A lower bound from an effective Hamiltonian: one C–N σ bond and one N–H σ bond of aminoacetonitrile with its N1–H6 bond stretched to 1.20 Å

Aminoacetonitrile (C₂H₄N₂, SMILES NCC#N, with its heavy atoms numbered from the left), with its N1–H6 bond stretched from 1.01 to 1.20 Å. Bond lengths in Å: N1–C2 1.46. We keep 4 electrons in 4 localized RHF/6-31G orbitals, and freeze the other 26. Filled in the mean field: 1 = σ(N1–C2), 2 = σ(N1–H6). Empty: 3 = σ*(N1–H6), 4 = σ*(N1–C2).
H = Σ h_pq E_pq + ½ Σ (pq|rs) (E_pq E_rs − δ_qr E_ps), where E_pq = a†_p↑ a_q↑ + a†_p↓ a_q↓. It is defined by these rounded integrals, in millihartree, with h_pq = h_qp and (pq|rs) = (qp|rs) = (rs|pq). Any others are small, and are set to zero.
h11 = −2463, h22 = −2260, h33 = −1520, h44 = −1447, h12 = −195, h13 = −34, h14 = −247, h23 = −272, h24 = −49, h34 = −31
(11|11) = 726, (11|22) = 450, (11|33) = 432, (11|44) = 665, (22|22) = 674, (22|33) = 627, (22|44) = 437, (33|33) = 636, (33|44) = 423, (44|44) = 661
(12|12) = 24, (13|13) = 21, (14|14) = 170, (23|23) = 176, (24|24) = 20, (34|34) = 20
(11|12) = 26, (11|13) = −7, (11|14) = 42, (11|23) = 123, (11|24) = 30, (11|34) = −2, (22|12) = 30, (22|13) = 28, (22|14) = 111, (22|23) = 43, (22|24) = 3, (22|34) = 2, (33|12) = 18, (33|13) = 22, (33|14) = 111, (33|23) = 8, (33|24) = −3, (33|34) = −4, (44|12) = 16, (44|13) = −10, (44|14) = 22, (44|23) = 125, (44|24) = 23, (44|34) = −8
(12|13) = 18, (12|14) = 14, (12|23) = 15, (12|24) = 18, (12|34) = 16, (13|14) = 3, (13|23) = −8, (13|24) = 14, (13|34) = 18, (14|23) = 59, (14|24) = −6, (14|34) = −11, (23|24) = 6, (23|34) = −10, (24|34) = 17

The aim is a lower bound on the lowest singlet level from a small matrix. The search is for the few configurations that have to be treated exactly. The exact low levels and their states were computed first, by diagonalization. No proof relies on them, but they were used to pose the problem, and help to choose where to start, which bounds to try or keep and when to stop. A ket such as |2ud0⟩ is the normalized, spin-adapted configuration with those occupations n1, n2, …, where u and d are single electrons that raise and lower the running spin by ½ (Condon–Shortley phases, creators in orbital order). Numbers are shown rounded, so 0.00 need not be exactly zero, and bounds are rounded outwards. Any number whose inputs aren't all shown comes from unrounded values, and a list of the lowest or largest may stop within a tie.

Setting up
E₁ ≤ E₂ ≤ … are the levels of H on the 20 singlet configurations of 4 electrons.
Measure energies from ⟨2200|H|2200⟩ = 2h11 + 2h22 + (11|11) + (22|22) + 4(11|22) − 2(12|12) = −2·2463 − 2·2260 + 726 + 674 + 4·450 − 2·24 = −6294. The mean field of |2200⟩, F_pq = h_pq + Σ_r n_r [(pq|rr) − ½(pr|rq)], has F11 = −861, F22 = −710, F33 = 401, F44 = 567, F12 = −139 and F34 = −40, with the rest at most 1 in size.
The lowest diagonal energies:
  |2200⟩ at 0
  ⟨2ud0|H|2ud0⟩ = F33 − F22 − (22|33) + 2(23|23) = 401 + 710 − 627 + 2·176 = 836 (σ(N1–H6) → σ*(N1–H6))
  ⟨u2d0|H|u2d0⟩ = F33 − F11 − (11|33) + 2(13|13) = 401 + 861 − 432 + 2·21 = 872 (σ(N1–C2) → σ*(N1–H6))
  |2u0d⟩ at 880

Round 1
Gershgorin's theorem, with positive weights w, comes from a square (w_g c_f ± w_f c_g)² in the amplitudes of each two coupled configurations. Outside a chosen model space, it puts H above the diagonal matrix G_f = H_ff − R_f/w_f, with R_f = Σ |H_fg| w_g over the others outside. If the model space has m configurations, then by min-max level m + 1 is at least the lowest row G_f.
Take |2200⟩ as the model space. To reach a target t, start at w = 1 and keep raising each weight to the first whole number above R_f/(H_ff − t).
Take the target t = 450, the best for the fold below of ten that were tried, each raised by bisection as far as limited weights allow. Five rows fall short, the worst needing 684/386 = 1.8 for |2ud0⟩, 596/422 = 1.4 for |u2d0⟩ and 580/430 = 1.3 for |2u0d⟩. The weights settle at 3 for |2ud0⟩ and |u2d0⟩; 2 for |2u0d⟩, |u20d⟩, |2020⟩, |udud⟩ and |ud20⟩; 1 elsewhere. For example:
  |2ud0⟩: 836 − (105·3 to |u2d0⟩ + 102·2 to |u20d⟩ + 580 to 14 others)/3 = 470
Solving numerically puts the best energy e for the fold below near −73. For comparison, first take e = 0.
Let i and j run over a model space, and on the span of the other configurations let H be at least a diagonal matrix with entries b_f > e. Completing the square in their amplitudes folds them into the effective Hamiltonian M_ij = H_ij − Σ_f H_if H_fj/(b_f − e) (Löwdin's partitioning). As H − e has no more negative eigenvalues than M − e, and M falls as e rises, level k is at least the lesser of e and M's k-th eigenvalue.
Fold into |2200⟩, with b_f = G_f and e = 0. The largest terms:
  |2020⟩: coupling 176; H_ff = 1376, b_f − e = 844
  |uudd⟩: coupling 78; H_ff = 1787.5, b_f − e = 645
  |udud⟩: coupling −73; H_ff = 1488.5, b_f − e = 844
  |0202⟩: coupling 170; H_ff = 1923, b_f − e = 1123
Then:
  M11 = 0 − 176²/844 − 170²/1123 − 78²/645 − … = −79.23
So E₁ ≥ −79.3. As e falls from 0, M rises at the rate Σ H_1f²/(b_f − e)² = 0.090 at first, so the two meet below −79/1.09 = −72, rounded up.
Fold into |2200⟩, with b_f = G_f and e = −73. The largest terms:
  |2020⟩: coupling 176; H_ff = 1376, b_f − e = 917
  |uudd⟩: coupling 78; H_ff = 1787.5, b_f − e = 718
  |udud⟩: coupling −73; H_ff = 1488.5, b_f − e = 917
  |0202⟩: coupling 170; H_ff = 1923, b_f − e = 1196
Then:
  M11 = 0 − 176²/917 − 170²/1196 − 78²/718 − … = −73.201
So E₁ ≥ −73.3.
A configuration with the coupling v to M's eigenvector costs the bound v²/(b_f − e), against a second-order estimate of v²/(H_ff − e). Moving it into the model space should save about the difference, but moving in a low configuration may instead raise every b_f.
Candidates:
  |2ud0⟩: H_ff = 836, v = −1.4, cost 0.004, estimate 0.002
  |2020⟩: H_ff = 1376, v = 176, cost 34, estimate 21
  |u2d0⟩: H_ff = 872, v = 0, cost 0, estimate 0
  |0202⟩: H_ff = 1923, v = 170, cost 24, estimate 14
Moving in each one, with a new scan of the targets for each:
  |2ud0⟩, with t = 680: E₁ ≥ −70.3
  |2020⟩, with t = 0.9 H_ff − 520: E₁ ≥ −56.0
  |u2d0⟩, with t = 550: E₁ ≥ −70.0
  |0202⟩, with t = 450: E₁ ≥ −61.7

Round 2
Take |2200⟩ and |2020⟩ as the model space.
Take the target t = 0.9 H_ff − 520. Four rows fall short, the worst needing 682/630 = 1.1 for |u20d⟩, 1053/669 = 1.6 for |udud⟩ and 793/703 = 1.1 for |ud02⟩. The weights settle at 28 for |udud⟩; 20 for |ud02⟩; 19 for |2ud0⟩, |u20d⟩, |20ud⟩, |uudd⟩ and |02ud⟩; 12 to 18 for 11 more. For example:
  |udud⟩: 1488.5 − (264·19 to |uudd⟩ + 181·19 to |20ud⟩ + 10228 to 14 others)/28 = 821
Fold into |2200⟩ and |2020⟩, with b_f = 0.9 H_ff − 520 and e = −56. The largest terms:
  |2ud0⟩: couplings −1.4, −51; H_ff = 836, b_f − e = 288
  |ud20⟩: couplings 11, −177; H_ff = 1562, b_f − e = 942
  |uudd⟩: couplings 78, 102; H_ff = 1787.5, b_f − e = 1145
  |0202⟩: couplings 170, 0; H_ff = 1923, b_f − e = 1267
  |0022⟩: couplings 0, 170; H_ff = 3309, b_f − e = 2514
Then:
  M11 = 0 − 170²/1267 − 73²/876 − 78²/1145 − … = −35.1
  M22 = 1376 − 177²/942 − 170²/2514 − 102²/1145 − … = 1305.7
  M12 = 176 − 78·102/1145 − 73·27/876 + 11·177/942 + … = 168.6
M's lower triangle:
  |2200⟩: −35.06
  |2020⟩: 168.6, 1305.66
Its eigenvalues are −55.9 and 1326.5. So E₁ ≥ −56.
The eigenvector for E₁ is (0.99, −0.12). Candidates:
  |2ud0⟩: H_ff = 836, v = 4.85, cost 0.082, estimate 0.026
  |u2d0⟩: H_ff = 872, v = 2.6, cost 0.021, estimate 0.007
  |uudd⟩: H_ff = 1787.5, v = 65, cost 3.7, estimate 2.3
  |udud⟩: H_ff = 1488.5, v = −69, cost 5.5, estimate 3.1
  |0202⟩: H_ff = 1923, v = 169, cost 22, estimate 14
Moving in each pair, with a new scan of the targets for each, but keeping equal weights where they do nearly as well:
  |2ud0⟩ and |u2d0⟩, with t = 0.9 H_ff − 460: E₁ ≥ −54.26
  |2ud0⟩ and |uudd⟩, with equal weights: E₁ ≥ −51.49
  |2ud0⟩ and |udud⟩, with t = 0.9 H_ff − 370: E₁ ≥ −49.17
  |2ud0⟩ and |0202⟩, with t = 0.8 H_ff − 280: E₁ ≥ −46.69
  |u2d0⟩ and |uudd⟩, with equal weights: E₁ ≥ −50.93
  |u2d0⟩ and |udud⟩, with equal weights: E₁ ≥ −50.05
  |u2d0⟩ and |0202⟩, with t = 0.8 H_ff − 280: E₁ ≥ −46.69
  |uudd⟩ and |udud⟩, with equal weights: E₁ ≥ −47.96
  |uudd⟩ and |0202⟩, with t = 0.8 H_ff − 290: E₁ ≥ −45.09
  |udud⟩ and |0202⟩, with equal weights: E₁ ≥ −43.24

Round 3
Take |2200⟩, |2020⟩, |udud⟩ and |0202⟩ as the model space. Equal weights give:
  |2ud0⟩: 836 − (170 to |0ud2⟩ + 105 to |u2d0⟩ + 104 to |u02d⟩ + 254 to 11 others) = 203
  |u2d0⟩: 872 − (134 to |ud20⟩ + 105 to |2ud0⟩ + 86 to |02ud⟩ + 194 to 10 others) = 353
The other 14 rows are at least 379. So E₅ ≥ 203.
Fold into |2200⟩, |2020⟩, |udud⟩ and |0202⟩, with b_f = G_f and e = −43.24. The largest terms:
  |20ud⟩: couplings 8.5, −59, −181, 0; H_ff = 1573, b_f − e = 1181
  |ud20⟩: couplings 11, −177, −56, 0; H_ff = 1562, b_f − e = 1059
  |uudd⟩: couplings 78, 102, −264, 102; H_ff = 1787.5, b_f − e = 1568
  |ud02⟩: couplings 8.5, 0, −62, −180; H_ff = 1826, b_f − e = 1317
  |02ud⟩: couplings 4.2, 0, −175, −58; H_ff = 1856, b_f − e = 1466
  |0022⟩: couplings 0, 170, −73, 176; H_ff = 3309, b_f − e = 3066
Then:
  M11 = 0 − 78²/1568 − 21²/1775 − 20²/1729 − … = −4.61
  M22 = 1376 − 177²/1059 − 51²/247 − 170²/3066 − … = 1314.41
  M33 = 1488.50 − 264²/1568 − 181²/1181 − 175²/1466 − … = 1377.24
  M44 = 1923 − 180²/1317 − 176²/3066 − 102²/1568 − … = 1875.22
  M24 = 0 − 170·176/3066 − 102·102/1568 − 21·16/396 + … = −18.77
M's lower triangle:
  |2200⟩: −4.61
  |2020⟩: 172.43, 1314.41
  |udud⟩: −57.49, −20.28, 1377.24
  |0202⟩: 165.65, −18.77, −17.22, 1875.22
Its eigenvalues are −43.24, 1323.07, 1391.75 and 1890.68. So E₁ ≥ −43.24.

A trial state for E₁
Let ψ be the normalized lowest state in a trial space of selected configurations, with the mean μ (an upper bound), the residual r = (H − μ)ψ and the variance σ² = |r|². Select |2200⟩, |2020⟩, |udud⟩ and |0202⟩. Then μ = −39.57 and σ² = 5580. Here ψ = 0.99|2200⟩ − 0.12|2020⟩ − 0.08|0202⟩ + 0.04|udud⟩.
The largest |r| are 44 on |uudd⟩, 39 on |0022⟩ and 30 on |ud20⟩. Add all above 20, and then any whose new residuals are above it, which takes the trial space from four to nine configurations. Then μ = −42.18 and σ² = 565.

Result
So E₁ lies in [−43.24, −42.1], a window of 1.14. Diagonalization gives E₁ = −42.466 and E₂ = 676 (computed).

A second case: one C–C σ bond and one C–N π bond of aminoacetonitrile with its C2–C3 bond stretched to 1.65 Å

Aminoacetonitrile (C₂H₄N₂, SMILES NCC#N, with its heavy atoms numbered from the left), with its C2–C3 bond stretched from 1.45 to 1.65 Å. Bond lengths in Å: C3–N4 1.14. We keep 4 electrons in 4 localized RHF/6-31G orbitals, and freeze the other 26. Filled in the mean field: 1 = σ(C2–C3), 2 = π(C3–N4). Empty: 3 = σ*(C2–C3), 4 = π*(C3–N4).
Now H has these integrals:
h11 = −2106, h22 = −1720, h33 = −1247, h44 = −1386, h13 = 200, h24 = −166
(11|11) = 644, (11|22) = 368, (11|33) = 593, (11|44) = 417, (22|22) = 521, (22|33) = 331, (22|44) = 527, (33|33) = 619, (33|44) = 374, (44|44) = 559
(12|12) = 21, (13|13) = 148, (14|14) = 36, (23|23) = 11, (24|24) = 159, (34|34) = 22
(11|13) = −42, (11|24) = 116, (22|13) = −86, (22|24) = −38, (33|13) = 26, (33|24) = 99, (44|13) = −102, (44|24) = −20
(12|14) = 27, (12|23) = −14, (12|34) = −20, (13|24) = −38, (14|23) = −19, (14|34) = −27, (23|34) = 15

The aim is a lower bound on the lowest singlet level of one symmetry from a small matrix. The search is for the few configurations that have to be treated exactly. Again the exact levels and states were used to pose the problem, and help to choose the symmetry, where to start, which bounds to try or keep and when to stop.

Setting up
Every term of H conserves the parity of n2 + n4. E₁ ≤ E₂ ≤ … are the levels of H on the 12 singlet configurations of 4 electrons with n2 + n4 even.
Measure energies from ⟨2200|H|2200⟩ = 2h11 + 2h22 + (11|11) + (22|22) + 4(11|22) − 2(12|12) = −2·2106 − 2·1720 + 644 + 521 + 4·368 − 2·21 = −5057. The mean field of |2200⟩ has F11 = −747, F22 = −484, F33 = 442 and F44 = 307, with the rest at most 1 in size.
The lowest diagonal energies:
  |2200⟩ at 0
  ⟨2u0d|H|2u0d⟩ = F44 − F22 − (22|44) + 2(24|24) = 307 + 484 − 527 + 2·159 = 582 (π → π*)
  ⟨2002|H|2002⟩ = 2F44 − 2F22 + (22|22) + (44|44) − 4(22|44) + 2(24|24) = 2·307 + 2·484 + 521 + 559 − 4·527 + 2·159 = 872 (π² → π*²)
  ⟨u2d0|H|u2d0⟩ = F33 − F11 − (11|33) + 2(13|13) = 442 + 747 − 593 + 2·148 = 892 (σ → σ*)
  |udud⟩ at 1074, |uudd⟩ at 1342

Round 1
Take |2200⟩ as the model space. Equal weights give:
  |2u0d⟩: 582 − (148 to |0u2d⟩ + 57 to |u0d2⟩ + 56 to |u2d0⟩ + 110.45 to 5 others) = 210.55
  |2002⟩: 872 − (148 to |0022⟩ + 66 to |uudd⟩ + 27 to |2u0d⟩ + 72 to 4 others) = 559
  |u2d0⟩: 892 − (159 to |u0d2⟩ + 96 to |0220⟩ + 57 to |0u2d⟩ + 139 to 5 others) = 441
The other eight rows are at least 631. So E₂ ≥ 210. Ten targets for unequal weights were also tried in the fold below, but gain little or nothing. Solving numerically puts the best energy e for the fold below near −65. For comparison, first take e = 0.
Fold into |2200⟩, with b_f = G_f and e = 0. The largest terms:
  |2002⟩: coupling 159; H_ff = 872, b_f − e = 559
  |uudd⟩: coupling 33; H_ff = 1342, b_f − e = 812
  |udud⟩: coupling 57; H_ff = 1074, b_f − e = 632
  |0220⟩: coupling 148; H_ff = 1565, b_f − e = 1169
Then:
  M11 = 0 − 159²/559 − 148²/1169 − 57²/632 − … = −71.4
So E₁ ≥ −71.4. As e falls from 0, M rises at the rate Σ H_1f²/(b_f − e)² = 0.11 at first, so the two meet below −71.4/1.11 = −64.
Fold into |2200⟩, with b_f = G_f and e = −65. The largest terms:
  |2002⟩: coupling 159; H_ff = 872, b_f − e = 624
  |uudd⟩: coupling 33; H_ff = 1342, b_f − e = 877
  |udud⟩: coupling 57; H_ff = 1074, b_f − e = 697
  |0220⟩: coupling 148; H_ff = 1565, b_f − e = 1234
Then:
  M11 = 0 − 159²/624 − 148²/1234 − 57²/697 − … = −65.05
So E₁ ≥ −65.1.
Candidates:
  |2u0d⟩: H_ff = 582, v = 1.4, cost 0.007, estimate 0.003
  |2002⟩: H_ff = 872, v = 159, cost 40, estimate 27
  |u2d0⟩: H_ff = 892, v = 0, cost 0, estimate 0
  |udud⟩: H_ff = 1074, v = 57, cost 4.7, estimate 2.9
  |0220⟩: H_ff = 1565, v = 148, cost 18, estimate 13
Moving in each pair, with a new scan of the targets for each, but keeping equal weights where they do nearly as well:
  |2u0d⟩ and |2002⟩, with equal weights: E₁ ≥ −51.52
  |2u0d⟩ and |u2d0⟩, with t = 800: E₁ ≥ −54.11
  |2u0d⟩ and |udud⟩, with t = 810: E₁ ≥ −54.56
  |2u0d⟩ and |0220⟩, with t = 800: E₁ ≥ −49.12
  |2002⟩ and |u2d0⟩, with equal weights: E₁ ≥ −50.45
  |2002⟩ and |udud⟩, with equal weights: E₁ ≥ −49.63
  |2002⟩ and |0220⟩, with t = 520: E₁ ≥ −47.07
  |u2d0⟩ and |udud⟩, with t = 0.8 H_ff − 30: E₁ ≥ −56.65
  |u2d0⟩ and |0220⟩, with t = 0.6 H_ff + 130: E₁ ≥ −55.14
  |udud⟩ and |0220⟩, with t = 0.6 H_ff + 120: E₁ ≥ −54.41

Round 2
Take |2200⟩, |2002⟩ and |0220⟩ as the model space.
Take the target t = 520. One row falls short, needing 345/62 = 5.6 for |2u0d⟩. The weights settle at 7 for |2u0d⟩; 2 for |u2d0⟩ and |udud⟩; 1 elsewhere. For example:
  |2u0d⟩: 582 − (148 to |0u2d⟩ + 56·2 to |u2d0⟩ + 161 to 5 others)/7 = 522
Fold into |2200⟩, |2002⟩ and |0220⟩, with b_f = G_f and e = −47.07. The largest terms:
  |u2d0⟩: couplings 0, 0, 96; H_ff = 892, b_f − e = 584
  |uudd⟩: couplings 33, 66, 66; H_ff = 1342, b_f − e = 738
  |udud⟩: couplings 57, −2, −2; H_ff = 1074, b_f − e = 831
  |0202⟩: couplings 36, 21, 22; H_ff = 1715, b_f − e = 1291
  |0022⟩: couplings 0, 148, 159; H_ff = 2421, b_f − e = 2201
Then:
  M11 = 0 − 57²/831 − 33²/738 − 36²/1291 − … = −6.47
  M22 = 872 − 148²/2201 − 66²/738 − 27²/569 − … = 853.37
  M33 = 1565 − 96²/584 − 159²/2201 − 66²/738 − … = 1529.91
  M23 = 0 − 148·159/2201 − 66·66/738 − 21·22/1291 + … = −17.26
  M12 = 159 − 33·66/738 − 36·21/1291 − 11·22/1362 + … = 155.37
M's lower triangle:
  |2200⟩: −6.47
  |2002⟩: 155.37, 853.37
  |0220⟩: 144.42, −17.26, 1529.91
Its eigenvalues are −47.06, 880.49 and 1543.38. So E₁ ≥ −47.07.
The eigenvector for E₁ is (0.98, −0.17, −0.09). Candidates:
  |2u0d⟩: H_ff = 582, v = −3.2, cost 0.018, estimate 0.016
  |u2d0⟩: H_ff = 892, v = −8.82, cost 0.13, estimate 0.083
  |uudd⟩: H_ff = 1342, v = 15, cost 0.30, estimate 0.16
  |udud⟩: H_ff = 1074, v = 56, cost 3.8, estimate 2.8
  |0202⟩: H_ff = 1715, v = 29.7, cost 0.68, estimate 0.50
Moving in each pair, with a new scan of the targets for each, but keeping equal weights where they do nearly as well:
  |2u0d⟩ and |u2d0⟩, with t = 860: E₁ ≥ −46.53
  |2u0d⟩ and |uudd⟩, with equal weights: E₁ ≥ −46.18
  |2u0d⟩ and |udud⟩, with equal weights: E₁ ≥ −45.79
  |2u0d⟩ and |0202⟩, with t = 790: E₁ ≥ −46.57
  |u2d0⟩ and |uudd⟩, with equal weights: E₁ ≥ −46.17
  |u2d0⟩ and |udud⟩, with equal weights: E₁ ≥ −45.77
  |u2d0⟩ and |0202⟩, with t = 0.8 H_ff − 60: E₁ ≥ −46.87
  |uudd⟩ and |udud⟩, with equal weights: E₁ ≥ −45.83
  |uudd⟩ and |0202⟩, with equal weights: E₁ ≥ −46.17
  |udud⟩ and |0202⟩, with equal weights: E₁ ≥ −45.75

Round 3
Take |2200⟩, |2002⟩, |0220⟩, |udud⟩ and |0202⟩ as the model space. Equal weights give:
  |2u0d⟩: 582 − (148 to |0u2d⟩ + 57 to |u0d2⟩ + 56 to |u2d0⟩ + 25 to 2 others) = 296
  |u2d0⟩: 892 − (159 to |u0d2⟩ + 57 to |0u2d⟩ + 56 to |2u0d⟩ + 25 to 2 others) = 595
The other five rows are at least 1201. So E₆ ≥ 296.
Fold into |2200⟩, |2002⟩, |0220⟩, |udud⟩ and |0202⟩, with b_f = G_f and e = −45.75. The largest terms:
  |2u0d⟩: couplings 1.4, 27, 0, 21, −38; H_ff = 582, b_f − e = 342
  |u2d0⟩: couplings 0, 0, 96, 20, −38; H_ff = 892, b_f − e = 641
  |uudd⟩: couplings 33, 66, 66, 225, −33; H_ff = 1342, b_f − e = 1247
  |u0d2⟩: couplings 0, −27, 0, −18, −20; H_ff = 1756, b_f − e = 1420
  |0u2d⟩: couplings 0, 0, −30, −55, −21; H_ff = 2139, b_f − e = 1818
  |0022⟩: couplings 0, 148, 159, 57, 11; H_ff = 2421, b_f − e = 2324
Then:
  M11 = 0 − 32.9²/1247 − 11²/1549 − 1.4²/342 = −0.95
  M22 = 872 − 148²/2324 − 66²/1247 − 27²/342 − … = 856.17
  M33 = 1565 − 96²/641 − 159²/2324 − 66²/1247 − … = 1535.45
  M44 = 1074 − 225²/1247 − 55²/1818 − 57²/2324 − … = 1027.91
  M34 = −2 − 66·225/1247 − 159·57/2324 − 96·20/641 + … = −21.37
M's lower triangle:
  |2200⟩: −0.952
  |2002⟩: 157.00, 856.17
  |0220⟩: 146.11, −13.90, 1535.45
  |udud⟩: 51.12, −19.173, −21.37, 1027.914
  |0202⟩: 37.03, 24.66, 28.37, −12.76, 1707.02
Its eigenvalues are −45.75, 882.12, 1030.68, 1543.52 and 1715.03. So E₁ ≥ −45.75.

A trial state for E₁
Select |2200⟩, |2002⟩, |0220⟩, |udud⟩ and |0202⟩. Then μ = −44.7 and σ² = 2020. Here ψ = 0.98|2200⟩ − 0.17|2002⟩ − 0.09|0220⟩ − 0.05|udud⟩ − 0.02|0202⟩.
The largest |r| are 42 on |0022⟩, 9.0 on |u2d0⟩ and 6.2 on |2020⟩. Add all above 30, which takes the trial space from five to six configurations. Then μ = −45.4 and σ² = 248.

Result
So E₁ lies in [−45.75, −45.4], a window of 0.35. Diagonalization gives E₁ = −45.6697 and E₂ = 554 (computed).